⁴⁴Ti in Elliott's model with Majorana exchange, spin–orbit coupling and pairing: Casimir bounds

⁴⁴Ti is modelled as two protons and two neutrons in the pf shell, a finite basis of ten oscillator orbitals, outside ⁴⁰Ca. In MeV,
H = −0.02 Q·Q − 0.5 M − 2 Σl·s − 0.4 P,
where Q = Σ √(16π/5) r²Y₂ is Elliott's quadrupole operator within the shell (oscillator length 1), M sums the exchange of positions over all pairs, Σl·s is the spin–orbit coupling, and P is isovector pairing, which has the eigenvalue 10 on one fully coherent L = S = 0 pair. Bound the ground-state energy E.

Bounds are rounded outwards (lower ones down, upper ones up). Gaps come from the printed numbers.

E is at least the sum of the terms' separate minima, which group theory bounds. Q·Q = 4C − 3L(L + 1) ≤ 4C, with the SU(3) Casimir C = λ² + μ² + λμ + 3λ + 3μ. The orbital symmetry is a Young diagram of 4 boxes, with at most four columns (for the four spin–isospin states). Its greatest C comes from giving its rows to orbitals (n_z, n_x, n_y) in an extreme order, with λ = Σ(n_z − n_x) and μ = Σ(n_x − n_y). For [4],
4·(3,0,0) = (12, 0, 0), so (λ, μ) = (12, 0) and C = 180.
M is fixed by the diagram, as pairs in a row minus pairs in a column: 6 − 0 = 6.
The five diagrams are:
diagram | quanta | (λ, μ) | C | M | −0.08 C − 0.5 M
[4] | (12, 0, 0) | (12, 0) | 180 | 6 | −17.4
[3 1] | 3·(3,0,0) + (2,1,0) = (11, 1, 0) | (10, 1) | 144 | 2 | −12.52
[2 2] | 2·(3,0,0) + 2·(2,1,0) = (10, 2, 0) | (8, 2) | 114 | 0 | −9.12
[2 1 1] | 2·(3,0,0) + (2,1,0) + (2,0,1) = (10, 1, 1) | (9, 0) | 108 | −2 | −7.64
[1 1 1 1] | (3,0,0) + (2,1,0) + (2,0,1) + (1,2,0) = (8, 3, 1) | (5, 2) | 60 | −6 | −1.8

Next, l·s is 3/2 in f7/2, 1/2 in p3/2, −1 in p1/2 and −2 in f5/2. Filling in that order with protons and with neutrons, Σl·s ≤ 2·[2·(3/2)] = 6. The SO(5) quasi-spin Casimir gives P = (4 − v)(42 − v)/8 + [t(t + 1) − T(T + 1)]/2, when v nucleons of isospin t are unpaired. For T ≥ 0, its greatest values are 21 at (v, t, T) = (0, 0, 0), 18 at (0, 0, 2), 11 at (2, 1, 0), 10 at (2, 1, 1) and 9 at (2, 0, 1). Together, E ≥ −17.4 − 2·6 − 0.4·21 = −37.8 MeV.

The density-matrix conditions DQG (⟨O†O⟩ ≥ 0 for O quadratic in the nucleon operators) and T1, T2 (⟨O†O + OO†⟩ ≥ 0 for cubic O) treat the terms together. The caps Q·Q ≤ 720, M ≤ 6, Σl·s ≤ 6 and P ≤ 21 can be added to them. Gaps to the best upper bound are shares of the quadrupole energy's cap, 14.4 MeV, and the relaxations' means are uncertified.
method | bound | gap | ⟨Q·Q⟩ | ⟨M⟩ | ⟨Σl·s⟩ | ⟨P⟩ | time
separate minima | ≥ −37.80 | 83% | – | – | – | – | –
DQG | ≥ −28.67 | 20% | 607.20 | 4.59 | 3.50 | 18.06 | 0.3 s
DQG, caps | ≥ −28.67 | 20% | 607.20 | 4.59 | 3.50 | 18.06 | 0.3 s
DQG, T1, T2 | ≥ −26.56 | 5.4% | 537.05 | 3.66 | 4.08 | 14.55 | 32 s
DQG, T1, T2, caps | ≥ −26.56 | 5.4% | 537.05 | 3.66 | 4.08 | 14.55 | 32 s
Hartree–Fock | ≤ −21.33 | – | 540.27 | 3.51 | 3.79 | 3.00 | 0.2 s
diagonalization | ≤ −25.78 | – | 507.62 | 3.60 | 4.14 | 13.90 | 0.1 s

With T1 and T2, the caps add nothing to these digits. In the best trial state, the terms fall short of their caps by 0.02·(720 − 507.62) ≈ 4.25 MeV (Q·Q), 0.5·(6 − 3.60) ≈ 1.20 MeV (M), 2·(6 − 4.14) ≈ 3.72 MeV (Σl·s) and 0.4·(21 − 13.90) ≈ 2.84 MeV (P). In all, −26.56 ≤ E ≤ −25.78 MeV, with the lower bound from the row for DQG, T1 and T2, whose own certificate isn't printed.